Three quarks of masses 3/2, 3/2 and 15 with linear forces alone

In the 3D continuum (ħ = 1), with no exchange symmetry imposed, H = p₁²/3 + p₂²/3 + p₃²/30 + Σ rᵢⱼ. Bound the lowest energy E at zero total momentum.

Final and intermediate bounds are rounded outwards (lower ones down, upper ones up), with their coefficients rounded in the safe direction. Gaps come from the printed numbers.

1. Sharing the kinetic energy. Each of these momenta is conjugate to its pair's separation, and is squared using p₁ + p₂ + p₃ = 0:
k₁₂ = p₁/2 − p₂/2, k₁₂² = p₁²/2 + p₂²/2 − p₃²/4
k₁₃ = 3p₁/4 − p₃/4, k₁₃² = 3p₁²/4 − 3p₂²/16 + p₃²/4
k₂₃ = 3p₂/4 − p₃/4, k₂₃² = −3p₁²/16 + 3p₂²/4 + p₃²/4
The kinetic energy is at least 0.379k₁₂² + 0.255k₁₃² + 0.255k₂₃², term by term:
p₁²: (1/2)·0.379 + (3/4)·0.255 − (3/16)·0.255 ≤ 1/3
p₂²: (1/2)·0.379 − (3/16)·0.255 + (3/4)·0.255 ≤ 1/3
p₃²: −(1/4)·0.379 + (1/4)·0.255 + (1/4)·0.255 ≤ 1/30

2. The pairs. H is at least the sum of three pair Hamiltonians, each its ak² plus its potential. If φu > 0 and Q = r(h − ε)(φu)/φ ≥ 0, then h ≥ ε, by Barta's inequality. The polynomial u is the series solution of Q = 0, cut off and rounded down.
As 0.379 ≥ 1/2.64, pair 12 is at least h/2.64, with h = −∇² + 2.64r.
ε = 4.34, φ = exp(−2.7r): Q = −ru″ − (2 − 5.4r)u′ + (5.4 − 11.63r + 2.64r²)u.
Then u = 1 + 2.7r + 2.92r² + 1.54r³ gives Q ≥ 0.01r + 0.063r² + 6.432r³ − 10.21r⁴ + 4.065r⁵ ≥ 0, as 10.21² ≤ 4·6.432·4.065.
As 0.255 ≥ 1/3.93, pairs 13 and 23 are each at least h/3.93, with h = −∇² + 3.93r.
ε = 5.66, φ = exp(−3.1r): Q = −ru″ − (2 − 6.2r)u′ + (6.2 − 15.27r + 3.93r²)u.
Then u = 1 + 3.1r + 3.86r² + 2.36r³ gives Q ≥ 0.01r + 0.069r² + 11.76r³ − 20.87r⁴ + 9.274r⁵ ≥ 0, as 20.87² ≤ 4·11.76·9.274.
So E ≥ 4.34/2.64 + 5.66/3.93 + 5.66/3.93 ≥ 4.524.

3. A Gaussian. Take ψ = exp(−(r₁₂² + 3r₁₃² + 3r₂₃²)/2), and read its coefficients as conductances, with Laplacian
L = [4, −1, −3; −1, 4, −3; −3, −3, 6].
With node 3 grounded, its inverse is [4, 1; 1, 4]/15.
The resistances Rᵢⱼ are 6 (12), 4 (13) and 4 (23), over 15. Each component of rᵢⱼ has the variance Rᵢⱼ/2, so ⟨r⟩ = 2√(R/π) and ⟨1/r⟩ = 2/√(πR), while ⟨pᵢ²⟩ = 3Lᵢᵢ/2. The kinetic energy is (3/4)(4/(3/2) + 4/(3/2) + 6/15) = 4.3, and Σ⟨r⟩ = 2(√6 + √4 + √4)/√(15π) ≤ 1.8791.

4. The upper bound. Stretching that state by t gives ⟨H⟩ ≤ 4.3/t² + 1.8791t. At t = 1.66, E ≤ 4.680.

Result: 4.524 ≤ E ≤ 4.680. The gap is 10.0% of the trial state's kinetic energy, 4.3/1.66² ≈ 1.56. Exact pair levels, which guided each ε, would give 4.655, and a basis of Gaussians gives 4.668 (both uncertified).

Second case. With no exchange symmetry imposed, H = p₁²/3 + p₂²/3 + p₃²/30 + Σ (rᵢⱼ − 1/(10rᵢⱼ)).

1. Sharing the kinetic energy. As in the last case.

2. The pairs.
As 0.379 ≥ 1/2.64, pair 12 is at least h/2.64, with h = −∇² − 0.264/r + 2.64r.
ε = 4.03, φ = exp(−2.7r): Q = −ru″ − (2 − 5.4r)u′ + (5.136 − 11.32r + 2.64r²)u.
Then u = 1 + 2.568r + 2.622r² + 1.279r³ gives Q ≥ 0.004448r + 0.006432r² + 4.3872r³ − 7.5562r⁴ + 3.3765r⁵ ≥ 0, as 7.5562² ≤ 4·4.3872·3.3765.
As 0.255 ≥ 1/3.93, pairs 13 and 23 are each at least h/3.93, with h = −∇² − 0.393/r + 3.93r.
ε = 5.13, φ = exp(−3.1r): Q = −ru″ − (2 − 6.2r)u′ + (5.807 − 14.74r + 3.93r²)u.
Then u = 1 + 2.90r + 3.34r² + 1.83r³ gives Q ≥ 0.007 + 0.0403r + 0.03538r² + 6.830r³ − 13.85r⁴ + 7.191r⁵ ≥ 0, as 13.85² ≤ 4·6.830·7.191.
So E ≥ 4.03/2.64 + 5.13/3.93 + 5.13/3.93 ≥ 4.137.

3. A Gaussian. Take ψ = exp(−(r₁₂² + 3r₁₃² + 3r₂₃²)/2), and read its coefficients as conductances, with Laplacian
L = [4, −1, −3; −1, 4, −3; −3, −3, 6].
With node 3 grounded, its inverse is [4, 1; 1, 4]/15.
The resistances Rᵢⱼ are 6 (12), 4 (13) and 4 (23), over 15. The kinetic energy is (3/4)(4/(3/2) + 4/(3/2) + 6/15) = 4.3, Σ⟨1/r⟩ = 2√(15/π)·(1/√6 + 1/√4 + 1/√4) ≥ 6.1543, and Σ⟨r⟩ = 2(√6 + √4 + √4)/√(15π) ≤ 1.8791.

4. The upper bound. Stretching that state by t gives ⟨H⟩ ≤ 4.3/t² + 1.8791t − 0.61543/t. At t = 1.6, E ≤ 4.302.

Result: 4.137 ≤ E ≤ 4.302. The gap is 9.8% of the trial state's kinetic energy, 4.3/1.6² ≈ 1.68. Exact pair levels would give 4.266, and a basis of Gaussians gives 4.282 (both uncertified).